An image state above a dielectric film

A film of thickness d = 50 and permittivity 3 lies on a substrate of permittivity 9, so v = 0.125/z + 0.09375Σ (−0.25)ⁿ⁻¹/(z + 50n) over n ≥ 1. In atomic units H = −½ d²/dz² + V on the continuum z > 0, with a hard wall at 0 and V = −v. Enclose E, the third level.

Bounds are rounded outwards (lower ones down, upper ones up), and coefficients so as to raise the parabola. Gaps and percentages come from the printed numbers.

Near 0, v ≈ 0.125/z + 0.001674, and far out v ≈ 0.2/z − 3/z². Since V ≥ −0.2/z, the Coulomb level with two nodes, n = 3, gives E ≥ −0.2²/(2·3²) = −1/450. V is concave in z², so it lies below the parabola −0.001598 + 0.00000001762z² that touches at z = 170. Its frequency is ω = √0.00000003524, so E ≤ −0.001598 + 5.5ω ≤ −0.000565.

Some values, each from the unrounded v:
z | z·v | V | parabola
3 | 0.130 | −0.0432 | −0.00160
9 | 0.138 | −0.0153 | −0.00160
20 | 0.148 | −0.00742 | −0.00159
50 | 0.165 | −0.00331 | −0.00155
70 | 0.172 | −0.00245 | −0.00151
90 | 0.176 | −0.00196 | −0.00146
100 | 0.178 | −0.00178 | −0.00142
200 | 0.187 | −9.36e-4 | −8.93e-4
500 | 0.194 | −3.89e-4 | 0.00281

Temple's E ≥ ⟨H⟩ − variance/(ρ − ⟨H⟩) needs a floor ρ under all but three levels. Counting nodes in a staircase below V gives ρ = −0.000905.

Lehmann's and Ritz's bounds from z (1 + (α − 0.125)z)exp(−αz), with a geometric sequence of α chosen afresh in each row. The moments (uncertified) are Ritz's, and the variance is that of the mixture with the highest Temple bound. Gaps are relative to the binding at the best upper bound.
functions | first α | ratio | ⟨z⟩ | ⟨v⟩ | variance | lower | upper | gap/binding | seconds, given the α
3 | 0.046 | 1.2 | 95.3 | 0.00257 | 3.9e-10 | −0.00144303 | −0.00144227 | 5.3e-4 | 0.03
4 | 0.04 | 1.2 | 93.6 | 0.00267 | 5.7e-10 | −0.00144293 | −0.00144267 | 1.8e-4 | 0.02
5 | 0.04 | 1.2 | 93.4 | 0.00265 | 1.1e-10 | −0.001442863 | −0.001442836 | 1.9e-5 | 0.03
7 | 0.04 | 1.2 | 93.5 | 0.00265 | 1.4e-12 | −0.00144284801 | −0.00144284759 | 2.9e-7 | 0.03

So −0.00144284801 ≤ E ≤ −0.00144284759. Half of the variance comes from z < 74 with three functions, and from z < 180 with 7. Relative to the binding energy, the earlier lower bound falls short of the best upper one by 54% (Coulomb). The state is bound by about 39.3 meV, 4.9 nm above the wall on average.

Some low levels:
level | parabola | lower | upper
1 | −0.00468 | −0.0091648 | −0.0091647
2 | −0.001217 | −0.0028313 | −0.0028312
3 | −0.000565 | −0.0014429 | −0.0014428
4 | −0.000323 | −0.0008856 | −0.0008855
The first two levels' upper bounds give binding energies in the ratio 3.2, against 4 for 1/z.